Solvable potentials from below for a Coulomb-plus-linear potential in three dimensions

(a) A particle in three dimensions has H = −∇² + V with V = r/2 − 6/r (ħ²/2m = 1). E₀ < E₁ < … are its levels with angular momentum ℓ = 1. Bound the first levels from below, each by its own solvable potential, and enclose the spacing E₁ − E₀.
(b) As in (a), with V = 2r − 6/r.
(c) As in (a), with V = 9r − 6/r.

Bounds are rounded outwards (lower ones down, upper ones up). Percentages and bounds on E₁ − E₀ come from the rounded numbers as printed.

(a) Writing ψ = rYf(r), with Y a spherical harmonic, makes f a radial function in 5 dimensions, with ∇²f = f″ + 4f′/r and weight r⁴.

By the min–max principle, V ≥ V₀ + C everywhere puts each level at least C above the matching level of V₀. The best V₀ can differ for each n.

Level n = 0. The Coulomb potential V₀ = −20/(3r) has levels eₙ = −100/(9(n + 2)²). Since
  r(V − V₀ − 8/7) = r²/2 − 8r/7 + 2/3 = (1/2)(r − 8/7)² + 2/147 ≥ 0
min–max gives E₀ ≥ −25/9 + 8/7 = −103/63.

Level n = 1. The Coulomb potential V₀ = −8/r has levels eₙ = −16/(n + 2)². Since
  r(V − V₀ − 2) = r²/2 − 2r + 2 = (1/2)(r − 2)² ≥ 0
min–max gives E₁ ≥ −16/9 + 2 = 2/9.

Level n = 2. The Coulomb potential V₀ = −12/r has levels eₙ = −36/(n + 2)². Since
  r(V − V₀ − 24/7) = r²/2 − 24r/7 + 6 = (1/2)(r − 24/7)² + 6/49 ≥ 0
min–max gives E₂ ≥ −9/4 + 24/7 = 33/28.

Upper bounds. The eigenvalues of H on any two-dimensional subspace, its Ritz values, lie above E₀ and E₁ in turn. Take φ = r^(2/3) e^(−5r/3) and the orthogonal χ = (r − 19/10)φ. Matrix elements are taken as (g, Hh) = ∫(g′h′ + Vgh). Averaging over the normalized φ², ⟨rⁿ⁺¹⟩/⟨rⁿ⟩ = (3n + 19)/10, so ⟨1/r²⟩ = 25/52, ⟨1/r⟩ = 5/8, ⟨r⟩ = 19/10, ⟨r²⟩ = 209/50 and ⟨r³⟩ = 209/20. Then
  (φ, Hφ) = ⟨r/2 + 25/9 − 74/(9r) + 4/(9r²)⟩ = 19/20 + 25/9 − 185/36 + 25/117 = −467/390
  (φ, Hχ) = ⟨r²/2 + 329r/180 − 91/6 + 251/(15r) − 38/(45r²)⟩ = 209/100 + 6251/1800 − 91/6 + 251/24 − 95/234 = 583/1300
  (χ, Hχ) = ⟨r³/2 + 79r²/90 − 36551r/1800 + 3023/60 − 15257/(450r) + 361/(225r²)⟩ = 209/40 + 16511/4500 − 694469/18000 + 3023/60 − 15257/720 + 361/468 = 18/65
  ‖χ‖² = ⟨r² − 19r/5 + 361/100⟩ = 209/50 − 361/50 + 361/100 = 57/100
The Ritz values solve (E + 467/390)(E − 120/247) = 339889/963300, so E₀ ≤ −5273/14820 − √((12473/14820)² + 339889/963300) < −1.38 and E₁ ≤ −5273/14820 + √((12473/14820)² + 339889/963300) < 0.68.

So −1.64 ≤ E₀ ≤ −1.38 and 0.22 ≤ E₁ ≤ 0.68, which gives 1.60 ≤ E₁ − E₀ ≤ 2.32. Numerically (not certified) the levels are −1.483, 0.647 and 1.967, so the lower bounds −1.64, 0.22 and 1.17 miss by 7.4%, 20% and 37% of the first spacing.

(b) Level n = 0. The Coulomb potential V₀ = −8/r has levels eₙ = −16/(n + 2)². Since
  r(V − V₀ − 4) = 2r² − 4r + 2 = 2(r − 1)² ≥ 0
min–max gives E₀ ≥ −4 + 4 = 0.

Level n = 1. The Coulomb potential V₀ = −12/r has levels eₙ = −36/(n + 2)². Since
  r(V − V₀ − 48/7) = 2r² − 48r/7 + 6 = 2(r − 12/7)² + 6/49 ≥ 0
min–max gives E₁ ≥ −4 + 48/7 = 20/7.

Level n = 2. The Coulomb potential V₀ = −16/r has levels eₙ = −64/(n + 2)². Since
  r(V − V₀ − 80/9) = 2r² − 80r/9 + 10 = 2(r − 20/9)² + 10/81 ≥ 0
min–max gives E₂ ≥ −4 + 80/9 = 44/9.

Upper bounds. Take φ = r e^(−5r/2) and the orthogonal χ = (r − 7/5)φ. Averaging over the normalized φ², ⟨rⁿ⁺¹⟩/⟨rⁿ⟩ = (n + 7)/5, so ⟨1/r²⟩ = 5/6, ⟨1/r⟩ = 5/6, ⟨r⟩ = 7/5, ⟨r²⟩ = 56/25 and ⟨r³⟩ = 504/125. Then
  (φ, Hφ) = ⟨2r + 25/4 − 11/r + 1/r²⟩ = 14/5 + 25/4 − 55/6 + 5/6 = 43/60
  (φ, Hχ) = ⟨2r² + 69r/20 − 89/4 + 87/(5r) − 7/(5r²)⟩ = 112/25 + 483/100 − 89/4 + 29/2 − 7/6 = 59/150
  (χ, Hχ) = ⟨2r³ + 13r²/20 − 1479r/50 + 1081/20 − 679/(25r) + 49/(25r²)⟩ = 1008/125 + 182/125 − 10353/250 + 1081/20 − 679/30 + 49/30 = 579/500
  ‖χ‖² = ⟨r² − 14r/5 + 49/25⟩ = 56/25 − 98/25 + 49/25 = 7/25
The Ritz values solve (E − 43/60)(E − 579/140) = 3481/6300, so E₀ ≤ 1019/420 − √((359/210)² + 3481/6300) < 0.57 and E₁ ≤ 1019/420 + √((359/210)² + 3481/6300) < 4.30.

So 0.00 ≤ E₀ ≤ 0.57 and 2.85 ≤ E₁ ≤ 4.30, which gives 2.28 ≤ E₁ − E₀ ≤ 4.30. Numerically (not certified) the levels are 0.440, 4.197 and 6.926, so the lower bounds 0.00, 2.85 and 4.88 miss by 12%, 36% and 54% of the first spacing.

(c) Level n = 0. The Coulomb potential V₀ = −12/r has levels eₙ = −36/(n + 2)². Since
  r(V − V₀ − 44/3) = 9r² − 44r/3 + 6 = 9(r − 22/27)² + 2/81 ≥ 0
min–max gives E₀ ≥ −9 + 44/3 = 17/3.

Level n = 1. The Coulomb potential V₀ = −16/r has levels eₙ = −64/(n + 2)². Since
  r(V − V₀ − 94/5) = 9r² − 94r/5 + 10 = 9(r − 47/45)² + 41/225 ≥ 0
min–max gives E₁ ≥ −64/9 + 94/5 = 526/45.

Level n = 2. The Coulomb potential V₀ = −24/r has levels eₙ = −144/(n + 2)². Since
  r(V − V₀ − 76/3) = 9r² − 76r/3 + 18 = 9(r − 38/27)² + 14/81 ≥ 0
min–max gives E₂ ≥ −9 + 76/3 = 49/3.

Upper bounds. Take φ = r e^(−7r/2) and the orthogonal χ = (r − 1)φ. Averaging over the normalized φ², ⟨rⁿ⁺¹⟩/⟨rⁿ⟩ = (n + 7)/7, so ⟨1/r²⟩ = 49/30, ⟨1/r⟩ = 7/6, ⟨r⟩ = 1, ⟨r²⟩ = 8/7 and ⟨r³⟩ = 72/49. Then
  (φ, Hφ) = ⟨9r + 49/4 − 13/r + 1/r²⟩ = 9 + 49/4 − 91/6 + 49/30 = 463/60
  (φ, Hχ) = ⟨9r² + 13r/4 − 115/4 + 15/r − 1/r²⟩ = 72/7 + 13/4 − 115/4 + 35/2 − 49/30 = 137/210
  (χ, Hχ) = ⟨9r³ − 23r²/4 − 71r/2 + 197/4 − 17/r + 1/r²⟩ = 648/49 − 46/7 − 71/2 + 197/4 − 119/6 + 49/30 = 2159/980
  ‖χ‖² = ⟨r² − 2r + 1⟩ = 8/7 − 2 + 1 = 1/7
The Ritz values solve (E − 463/60)(E − 2159/140) = 18769/6300, so E₀ ≤ 4859/420 − √((809/210)² + 18769/6300) < 7.4 and E₁ ≤ 4859/420 + √((809/210)² + 18769/6300) < 15.8.

So 5.6 ≤ E₀ ≤ 7.4 and 11.6 ≤ E₁ ≤ 15.8, which gives 4.2 ≤ E₁ − E₀ ≤ 10.2. Numerically (not certified) the levels are 7.22, 15.57 and 22.20, so the lower bounds 5.6, 11.6 and 16.3 miss by 19%, 48% and 71% of the first spacing.